Cutting a C₂₂H₁₂ hydrocarbon with two pentagons and four hexagons into fragments: lower bounds in the Hubbard model

The molecule is C₂₂H₁₂, with the SMILES C1=CC2=C3C=CC4=CC5=CC=CC5=C5C=CC(=CC2=C1)C3=C45. Its 22 carbons, numbered in that order, have one π orbital each, and the 27 bonds are 1–2–…–20, 21–22, 1–20, 3–19, 4–21, 7–22, 9–13, 14–22 and 17–21. The Hamiltonian is H = −t Σ hᵢⱼ + U Σ nᵢ↑nᵢ↓, where hᵢⱼ = Σσ (c†ᵢσ cⱼσ + h.c.) hops along a bond. Here t = 1 and U = 2, so energies are in units of t.

We bound E₀, the lowest energy of this finite lattice model with 22 π electrons, using interacting pieces of at most six atoms.

Bounds are rounded outwards (lower ones down, upper ones up), unless marked “about”. Gaps and percentages come from the printed numbers.

From above, the best determinant found, which breaks spin symmetry with |n↑ − n↓| up to 0.35, gives −19.744 and a matrix-product state of bond dimension 300 gives E₀ ≤ −21.025, with a hopping energy of −29.3. For a lower bound, put xᵢ = nᵢ − 1 and qᵢ = xᵢ²/2. Since Σxᵢ = 0, the on-site terms equal 2Σqᵢ, and any multiple μΣxᵢ can be subtracted. If H is cut into pieces, E₀ is at least the sum of their lowest eigenvalues, each taken over all electron numbers N and spins S (Anderson's bound).

Start with the pentagons and hexagons. Each term is shared equally among those of the six pieces that contain it. Here μ = 0. Like pieces share a row.

piece | how many | N, S | energy ≥
−(h₁₂ + h₁,₂₀ + h₂₃ + h₁₉,₂₀) − (1/2)h₃,₁₉ + 2(q₁ + q₂ + q₂₀) + q₃ + q₁₉ | 2 | 6, 0 | −4.019
−(h₃₄ + h₁₇,₁₈ + h₁₈,₁₉) − (1/2)(h₃,₁₉ + h₄,₂₁ + h₁₇,₂₁) + q₃ + q₄ + q₁₇ + q₁₉ + 2q₁₈ + (2/3)q₂₁ | 2 | 6, 0 | −4.639
−(h₄₅ + h₅₆ + h₆₇) − (1/2)(h₄,₂₁ + h₇,₂₂ + h₂₁,₂₂) + q₄ + q₇ + 2(q₅ + q₆) + (2/3)(q₂₁ + q₂₂) | 2 | 6, 0 | −4.435

So E₀ ≥ −2×4.019 − 2×4.639 − 2×4.435 = −26.186. The pieces' ground states disagree: ⟨h₇,₂₂⟩ is 1.02 in {4, 5, 6, 7, 21, 22} but 1.38 in {7, 8, 9, 13, 14, 22} (the symmetry-averaged trial state has 1.02), and ⟨q₉⟩ is 0.193 in {7, 8, 9, 13, 14, 22} but 0.233 in {9, 10, 11, 12, 13} (the trial state has 0.194). Moving a little of a term to the piece where it contributes the higher energy raises the sum.

The next table tunes the shares, then adds a free-electron piece that spans the whole graph (its minimum is −Σ|one-electron levels|), and then lets overlapping pieces trade terms Sᵢ·Sⱼ, xᵢxⱼ and longer hops that cancel in the sum. Each entry has its own tuned μ.

pieces | how many | atoms in each | equal | tuned | free piece | trades | gap/hopping energy | seconds
bonds | 27 | 2 | −44.14 | −44.11 | −28.22 | −28.22 | 25% | 2.4
stars (an atom and its neighbours) | 22 | 3–4 | −26.92 | −24.74 | −24.36 | −24.16 | 11% | 3.3
connected triples | 42 | 3 | −30.27 | −28.76 | −25.59 | −25.37 | 15% | 8.6
pentagons and hexagons | 6 | 5–6 | −25.99 | −25.65 | −23.95 | −23.72 | 9.2% | 9.0
connected sets of four | 76 | 4 | −30.61 | −24.55 | −24.14 | −23.29 | 7.7% | 51
bonds with all their neighbours | 27 | 4–6 | −26.99 | −24.25 | −23.86 | −22.28 | 4.3% | 67

For the bonds with all their neighbours, the three steps remove 46%, 7% and 26% of the equal shares' gap. The connected sets of four end above the pentagons and hexagons, although the latter have up to six atoms. Without the free piece, the tuned bonds do worse than simply dropping U, which gives about −30.77.

Here is a whole certificate on the pentagons and hexagons, with the shares from the column “free piece” rounded. Here μ = −0.2. Copies are images under the twofold symmetry of H. A piece's slack is its mean in the symmetry-averaged trial state less its bound.

piece | copies | N, S | energy ≥ | slack
−0.9(h₁₂ + h₁,₂₀) − 0.7(h₂₃ + h₁₉,₂₀) − 0.5h₃,₁₉ + 2(q₁ + q₂ + q₂₀) + 1.8q₃ + 1.2q₁₉ + 0.1(x₁ + x₁₉) + 0.2(x₂ + x₂₀) | 2 | 5, 1/2 | −2.687 | 0.267
−0.1(h₃₄ + h₃,₁₉ + h₄,₂₁ + h₁₇,₂₁) − 0.5(h₁₇,₁₈ + h₁₈,₁₉) + 0.2q₃ + 0.8(q₄ + q₁₉) + 0.7q₁₇ + 2q₁₈ + 0.4q₂₁ + 0.1(x₃ + x₄ + x₁₇ + x₁₉ + x₂₁) + 0.2x₁₈ | 2 | 6, 0 | −1.004 | 0.393
−0.5h₄₅ − 0.2(h₄,₂₁ + h₂₁,₂₂) − 0.8h₅₆ − 0.6h₆₇ − 0.3h₇,₂₂ + 1.2q₄ + 2(q₅ + q₆) + 1.3q₇ + 0.5q₂₁ + 1.1q₂₂ + 0.1(x₄ + x₇ + x₂₂) + 0.2(x₅ + x₆) | 2 | 6, 0 | −1.904 | 0.470
−0.1(h₁₂ + h₁,₂₀ + h₁₀,₁₁ + h₁₁,₁₂) − 0.3(h₂₃ + h₉,₁₀ + h₁₂,₁₃ + h₁₉,₂₀) − 0.9(h₃₄ + h₁₃,₁₄) − 0.4(h₃,₁₉ + h₆₇ + h₉,₁₃ + h₁₆,₁₇) − 0.5(h₄₅ + h₇₈ + h₈₉ + h₁₄,₁₅ + h₁₇,₁₈ + h₁₈,₁₉) − 0.7(h₄,₂₁ + h₁₄,₂₂) − 0.2(h₅₆ + h₁₅,₁₆) − 0.6(h₇,₂₂ + h₁₇,₂₁ + h₂₁,₂₂) + 0.1(x₁ + x₃ + x₁₁ + x₁₃) | 1 | free | −12.936 | 0.841

So E₀ ≥ −2×2.687 − 2×1.004 − 2×1.904 − 12.936 = −24.126. The slacks of all copies add up to 3.101, which is this certificate's gap, and 30% of that lies in the piece on {4, 5, 6, 7, 21, 22} and its image. The best entry in the table of all the cuts gives −22.28 ≤ E₀ ≤ −21.025.